Diffusion coefficient of a lattice gas whose particles have two internal states

Each site of an infinite chain is empty (0) or holds one particle, in state X or Y. Strings of adjacent sites change at these rates:
X0 ⇌ 0X: 2 both ways
Y0 ⇌ 0Y: 1 both ways
XY ⇌ YX: 2 both ways
X0 ⇌ 0Y: 1 forward, 3 back
0X ⇌ Y0: 1 forward, 3 back
In equilibrium the sites are independent, and 0, X, Y have probabilities 1/3, 1/2, 1/6. Particles are conserved, so there is no gap: if nothing else is conserved, hydrodynamics predicts that a wave of small wave number k relaxes at the rate Dk². Bound the Green–Kubo coefficient D.

Bounds are rounded outwards (lower ones down, upper ones up). Percentages come from the printed bounds, and the one after “at least” is rounded down.

The density is 2/3, and the particle number's variance per site is χ = 2/9. By the Varadhan–Spohn formula, Dχ is the infimum of ΣPc(d + δG)². The sum is over the forward moves, of probability P, rate c and particle displacement d, and δG is the change in any weighted count G of local patterns. G = 0 gives Dχ ≤ (1/6)(2) + (1/18) + (1/6) + (1/6) = 13/18, so D ≤ 13/4.

Upper bounds. Let N count a pattern, with * for any site. Scaling one count optimally removes b²/A, where b = ΣPc·d·δG and A = ΣPc·δG². For G = N(XY) − N(YX), the flux Pc splits by (d, δG), apart from (0, 0), as (−1, −1): 1/72, (−1, 0): 1/12, (−1, 1): 5/72, (0, −2): 1/54, (0, −1): 2/27, (1, −2): 1/72, (1, −1): 7/72, (1, 0): 71/216, (1, 1): 23/216, (1, 2): 1/108. The distinct gains from a pattern of up to 3 sites that contains no 0, alone or less its mirror image:
G | b | A | D ≤
N(XY) | −1/36 | 1/4 | 3.237
N(XXY) | −1/72 | 5/36 | 3.244
N(XYY) | −1/216 | 7/108 | 3.249
N(XY) − N(YX) | −1/18 | 19/36 | 3.224
N(XXY) − N(YXX) | −1/36 | 37/144 | 3.237
N(XYY) − N(YYX) | −1/108 | 109/1296 | 3.246
Together, N(XY) − N(YX) and N(X*Y) − N(Y*X) have A = [[57,−27], [−27,70]]/108 and b = (−1/18, 0). The weights −A⁻¹b = (0.129, 54/1087) remove b·A⁻¹b, and give D ≤ 3.218.

Lower bounds. Take other reversible rates a, of either sign, on the same moves, such that forward minus backward rates in a window equal h(window less its last site) − h(window less its first). Then ΣPa·δG = 0 for every G, and Cauchy–Schwarz gives Dχ ≥ (ΣPad)²/Σ(Pa²/c).
With each rule padded to 2 sites, take a = 12 for X0→0X, 4 for Y0→0Y, −2 for XY→YX, 5 for X0→0Y, −5 for 0X→Y0. Then h = 17[X] + 19[Y], where brackets test a pattern. So Dχ ≥ (35/9)²/(385/18), and D ≥ 35/11.

Optimizing over all patterns, or all such rates, within a window:
sites | independent choices of a | D ≥ | D ≤ | seconds
2 | 3 | 3.181 | 3.224 | 0.01
3 | 5 | 3.181 | 3.2169 | 0.01
4 | 17 | 3.200 | 3.2147 | 0.1
5 | 43 | 3.202 | 3.2138 | 1
6 | 135 | 3.2074 | – | 1

So 3.2074 ≤ D ≤ 3.2138, a width of 0.20% of the upper bound. The uncorrelated estimate G = 0 is too high by at least 1.1%. With the same rates at other densities (a on 5 sites, G on 4):
density | bound from G = 0 | D ≥ | D ≤
2/11 | 3.250 | 3.241 | 3.243
2/5 | 3.250 | 3.228 | 3.233
6/7 | 3.250 | 3.173 | 3.197
18/19 | 3.250 | 3.155 | 3.186